The ground-state spin of Fe₈ as a doubly bridged double cubane

All 8 sites are Fe³⁺ (s = 5/2). H = Σ J Sᵢ·Sⱼ over 14 bonds (model values, cm⁻¹):
J = 40 on 3–4, 5–6
J = 30 on 1–2, 7–8
J = 10 on 1–3, 1–4, 2–3, 2–4, 3–6, 4–5, 5–7, 5–8, 6–7, 6–8
Without diagonalizing, which total spin from 0 to 20 has the least energy E(S)? M is the total Sᶻ.

Bounds are rounded outwards (lower ones down, upper ones up). Differences and the percentage come from the printed bounds.

Lieb–Mattis fails on the loop 1–2–3–1, with its 3 antiferromagnetic bonds. A best collinear state turns 2, 3, 5, 7 down and frustrates 1–4, 2–3, 5–7, 6–8, for an energy −1500 + 2×250 = −1000 and |M| = 0.

S(A) sums the spins on the sites A, and a ⊗ b → c gives the sizes of two spins and of their sum. In a coupled state Sᵢ acts as gᵢS(A) (projection theorem), with g = 1 at first. Joining A to B adds the energy K times the product S(A)·S(B), where K = Σ J gᵢgⱼ over the bonds between them:
  Align S(3,5) to 5: g = 1/2.
  Align S(4,6) to 5: g = 1/2.
  S₁ with S₂, 5/2 ⊗ 5/2 → 0: product (0 − 8.75 − 8.75)/2 = −8.75, K = 30, energy −262.5.
  S(3,5) with S(4,6), 5 ⊗ 5 → 0: product (0 − 30 − 30)/2 = −30, K = 2×40×(1/2)×(1/2) + 2×10×(1/2)×(1/2) = 25, energy −750.
  S₇ with S₈, 5/2 ⊗ 5/2 → 0: product (0 − 8.75 − 8.75)/2 = −8.75, K = 30, energy −262.5.
So min E ≤ −2×262.5 − 750 = −1275, with S = 0. A matrix-product state certifies E(0) ≤ −1305.7. Any sector with a lower bound above that is out.

Split H − 30M into solvable pieces, whose minima add up to a lower bound. M′ is a piece's own M:
  20 S₁·S₂ − 20M′ is least at 5/2 ⊗ 5/2 → 0: 20×(−8.75) − 20×0 = −175; likewise S₇·S₈
  20 S₃·S₄ − 10M′ is least at 5/2 ⊗ 5/2 → 0: 20×(−8.75) − 10×0 = −175; likewise S₅·S₆
  5 S(1,2,3,4)² − 10M′ is least at spin 0: 5×0 − 10×0 = 0; likewise S(5,6,7,8)²
  10 S(3,5)·S(4,6) − 10M′ is least at 5 ⊗ 5 → 0: 10×(−30) − 10×0 = −300
Bonds in several pieces get their full J: 20 + 10 = 30 on 1–2; 20 + 2×10 = 40 on 3–4 (and bonds equivalent by symmetry). The pieces' fields total 20 + 10 = 30 on 1, 2, 7, 8; 3×10 = 30 on 3, 4, 5, 6. Subtract the squares' s(s+1) terms, 350. The sum is −2×175 − 2×175 − 300 − 350 = −1350, so at M = S, E(S) ≥ −1350 + 30S. That reaches −1305.7 at S ≈ 1.48, and excludes S ≥ 2.

A moment bound minimizes ⟨H⟩ requiring only ⟨O†O⟩ ≥ 0 for spin polynomials O of a given degree (at degree 3, scalars and vectors on connected sites), and that S² acts as S(S+1) in the moments used. Optimality adds two facts about a sector's lowest state: ⟨[H, Sᵢ·Sⱼ×Sₖ]⟩ = 0, and ⟨[O, [H, O]]⟩ ≥ 0 for O = Σ c Sᵢ·Sⱼ. Certified bounds on E(S) (costs are for S = 0), with a dash where one wasn't run:
S | multiplets | degree 1 (7 moments, <0.1 s) ≥ | degree 2 (67, <0.1 s) ≥ | + optimality (67, <0.1 s) ≥ | + degree 3 (278, 0.8 s) ≥ | trial ≤
0 | 2666 | −1400.1 | −1307.8 | −1307.8 | −1305.8 | −1305.7
1 | 7700 | −1388.4 | −1288.0 | −1287.9 | −1285.1 | −1279.0
2 | 11,900 | −1365.1 | −1256.4 | – | – | –
The spins not listed are already excluded.

Degree 1 removes none; degree 2 removes S = 1. E(0) is enclosed to 0.1 cm⁻¹ (0.0077% of 1305.7). So the ground state has S = 0, as the collinear state suggests. The lowest level of another spin lies between −1285.1 + 1305.7 = 20.6 and −1279 + 1305.8 = 26.8 cm⁻¹ higher.

Uncertified, symmetrized ⟨Sᵢ·Sⱼ⟩ at S = 0 in the last relaxation (trial state in brackets), for one bond of each symmetry class: −8.75 (−8.75) on 1–2, 0.00 (0.00) on 1–3, −8.28 (−8.27) on 3–4, −5.93 (−5.95) on 3–6.